Thermal correlation of the spin-½ XYZ model on the triangular tube at T = 12

The infinite triangular tube has sites A, B and C in each cell (x). With a bare letter meaning cell 0, the bonds of type 1 are the translates of A–A(1), B–B(1) and C–C(1); those of type 2 are the translates of A–B, A–C and B–C. Each site has Pauli matrices X, Y, Z, and H is the sum of −XᵢXⱼ − 2 YᵢYⱼ − 4 ZᵢZⱼ over bonds of type 1 and −(1/2) XᵢXⱼ − YᵢYⱼ − 2 ZᵢZⱼ over bonds of type 2. Bound ⟨Z₁Z₂⟩, where spin 1 is on A and spin 2 is on A(1), in any equilibrium state at temperature T = 12 that has all of H's symmetries.

Bounds are rounded outwards (lower ones down, upper ones up), unless marked "about". Gaps come from the printed numbers.

In equilibrium no local operator a can lower the free energy, which gives the energy–entropy balance ⟨a†[H,a]⟩/T ≥ ⟨a†a⟩ ln(⟨a†a⟩/⟨aa†⟩). The right side is convex, and so at least its tangent (1 + t)⟨a†a⟩ − c⟨aa†⟩ whenever c ≥ eᵗ.

Number the nearby sites 3 = A(−1), 4 = B, 5 = C, 6 = A(2), 7 = B(1), 8 = C(1). Then [H, X₁] = 4iZ₁Y₂ + 4iZ₁Y₃ − 8iY₁Z₂ − 8iY₁Z₃ + 2iZ₁Y₄ − 4iY₁Z₄ + 2iZ₁Y₅ − 4iY₁Z₅ and [H, Z₁] = 2iY₁X₂ + 2iY₁X₃ − 4iX₁Y₂ − 4iX₁Y₃ + iY₁X₄ − 2iX₁Y₄ + iY₁X₅ − 2iX₁Y₅, and so on. Symmetry, with complex conjugation, reduces the averages needed below to m₁ = ⟨Z₁Z₂⟩, m₂ = ⟨X₁X₂⟩, m₃ = ⟨Y₁Y₂⟩, m₄ = ⟨Y₁Y₄⟩, m₅ = ⟨Z₁Z₄⟩, m₆ = ⟨Y₂Y₃⟩, m₇ = ⟨Y₂Y₄⟩, m₈ = ⟨Z₂Z₃⟩, m₉ = ⟨Z₂Z₄⟩, m₁₀ = ⟨X₁X₄⟩, m₁₁ = ⟨X₂X₃⟩ and m₁₂ = ⟨X₂X₄⟩. Each inequality is scaled to whole numbers.

For a lower bound:
a = X₂ − X₁ − iY₁Z₂ + iZ₁Y₂ has ⟨a†a⟩ = 4 − 4m₁ − 4m₂ − 4m₃, ⟨aa†⟩ = 4 + 4m₁ − 4m₂ + 4m₃ and ⟨a†[H,a]⟩ = −48 + 80m₁ + 56m₂ + 64m₃ + 16m₄ + 32m₅ − 16m₆ − 16m₇ − 32m₈ − 32m₉ + 8m₁₀ − 8m₁₁ − 8m₁₂, and with t = 1/8, c = 17/15 gives −119 + 471m₁ + 139m₂ + 431m₃ + 40m₄ + 80m₅ − 40m₆ − 40m₇ − 80m₈ − 80m₉ + 20m₁₀ − 20m₁₁ − 20m₁₂ ≥ 0.
a = −iY₂ − X₁Z₂ − iY₁ − Z₁X₂ has ⟨a†a⟩ = 4 − 4m₁ + 4m₂ + 4m₃, ⟨aa†⟩ = 4 + 4m₁ − 4m₂ + 4m₃ and ⟨a†[H,a]⟩ = −24 + 56m₁ − 16m₂ − 8m₃ + 16m₄ + 32m₅ + 16m₆ + 16m₇ − 32m₈ − 32m₉ + 8m₁₀ + 8m₁₁ + 8m₁₂, and with t = 1/2, c = 5/3 gives −2 + 26m₁ − 21m₂ + 2m₄ + 4m₅ + 2m₆ + 2m₇ − 4m₈ − 4m₉ + m₁₀ + m₁₁ + m₁₂ ≥ 0.
a = X₂ + X₁ + iY₁Z₂ + iZ₁Y₂ has ⟨a†a⟩ = 4 − 4m₁ + 4m₂ + 4m₃, ⟨aa†⟩ = 4 + 4m₁ + 4m₂ − 4m₃ and ⟨a†[H,a]⟩ = −16 + 48m₁ − 8m₂ + 16m₄ + 32m₅ + 16m₆ + 16m₇ − 32m₈ − 32m₉ + 8m₁₀ + 8m₁₁ + 8m₁₂, and with t = 1, c = 11/4 gives 5 + 69m₁ + 7m₂ − 57m₃ + 4m₄ + 8m₅ + 4m₆ + 4m₇ − 8m₈ − 8m₉ + 2m₁₀ + 2m₁₁ + 2m₁₂ ≥ 0.
The positive operator (1 + Z₂Z₄)(1 − Z₁Z₄) gives 1 − m₁ − m₅ + m₉ ≥ 0.
The positive operator (1 + Z₂Z₃)(1 + Z₁Z₃) gives 1 + 2m₁ + m₈ ≥ 0.
Added with weights 2, 18, 15, 340, 340, these make 481 + 2785m₁ + 5m₂ + 7m₃ + 176m₄ + 12m₅ + 16m₆ + 16m₇ − 12m₈ − 12m₉ + 88m₁₀ + 8m₁₁ + 8m₁₂ ≥ 0. As no m exceeds 1 in size, m₁ ≥ −841/2785, about −0.302.

For an upper bound:
a = −iY₂ + X₁Z₂ − iY₁ + Z₁X₂ has ⟨a†a⟩ = 4 + 4m₁ − 4m₂ + 4m₃, ⟨aa†⟩ = 4 − 4m₁ + 4m₂ + 4m₃ and ⟨a†[H,a]⟩ = 24 + 56m₁ − 16m₂ + 40m₃ + 16m₄ + 32m₅ + 16m₆ + 16m₇ + 32m₈ + 32m₉ + 8m₁₀ − 8m₁₁ − 8m₁₂, and with t = 2, c = 15/2 gives 30 − 56m₁ + 61m₂ + 32m₃ + 2m₄ + 4m₅ + 2m₆ + 2m₇ + 4m₈ + 4m₉ + m₁₀ − m₁₁ − m₁₂ ≥ 0.
a = −iY₂ − X₁Z₂ + iY₁ + Z₁X₂ has ⟨a†a⟩ = 4 + 4m₁ + 4m₂ − 4m₃, ⟨aa†⟩ = 4 − 4m₁ − 4m₂ − 4m₃ and ⟨a†[H,a]⟩ = 40 + 72m₁ + 48m₂ − 24m₃ + 16m₄ + 32m₅ − 16m₆ − 16m₇ + 32m₈ + 32m₉ + 8m₁₀ + 8m₁₁ + 8m₁₂, and with t = 2, c = 15/2 gives 32 − 54m₁ − 57m₂ − 30m₃ + 2m₄ + 4m₅ − 2m₆ − 2m₇ + 4m₈ + 4m₉ + m₁₀ + m₁₁ + m₁₂ ≥ 0.
The positive operator (1 − X₁X₄)(1 − Y₁Y₄) gives 1 − m₄ − m₅ − m₁₀ ≥ 0.
Added with weights 12, 13, 25, these make 801 − 1374m₁ − 9m₂ − 6m₃ + 25m₄ + 75m₅ − 2m₆ − 2m₇ + 100m₈ + 100m₉ + m₁₁ + m₁₂ ≥ 0. As no m exceeds 1 in size, m₁ ≤ 187/229, about 0.817.

Imposing this for every a on k connected sites, at 12 equally spaced t up to ±1.375, with stationarity and positive density matrices on k + 1 sites, is a semidefinite program. Gaps are relative to a 14-site cluster's uncertified 0.33.
k | shapes of k sites | unknown averages | m₁ ≥ | m₁ ≤ | gap | time
1 | 1 | 6 | −0.807 | 1.000 | 548% | 0.1 s
2 | 2 | 12 | 0.009 | 0.766 | 229% | 0.3 s
3 | 3 | 126 | 0.126 | 0.623 | 151% | 4 s

At k = 3, the range is [−1.000, 1.000] without the balance inequalities, [0.062, 0.999] with only the negative t, [0.111, 0.625] with only the positive t, and [0.118, 0.686] with four t up to ±1.125. Leaving out stationarity gives [0.124, 0.624]. At other temperatures, with the t spaced to suit, it is [0.069, 0.098] at T = 48, [0.109, 0.242] at T = 24, [0.060, 0.960] at T = 6 and [−0.039, 0.999] at T = 3.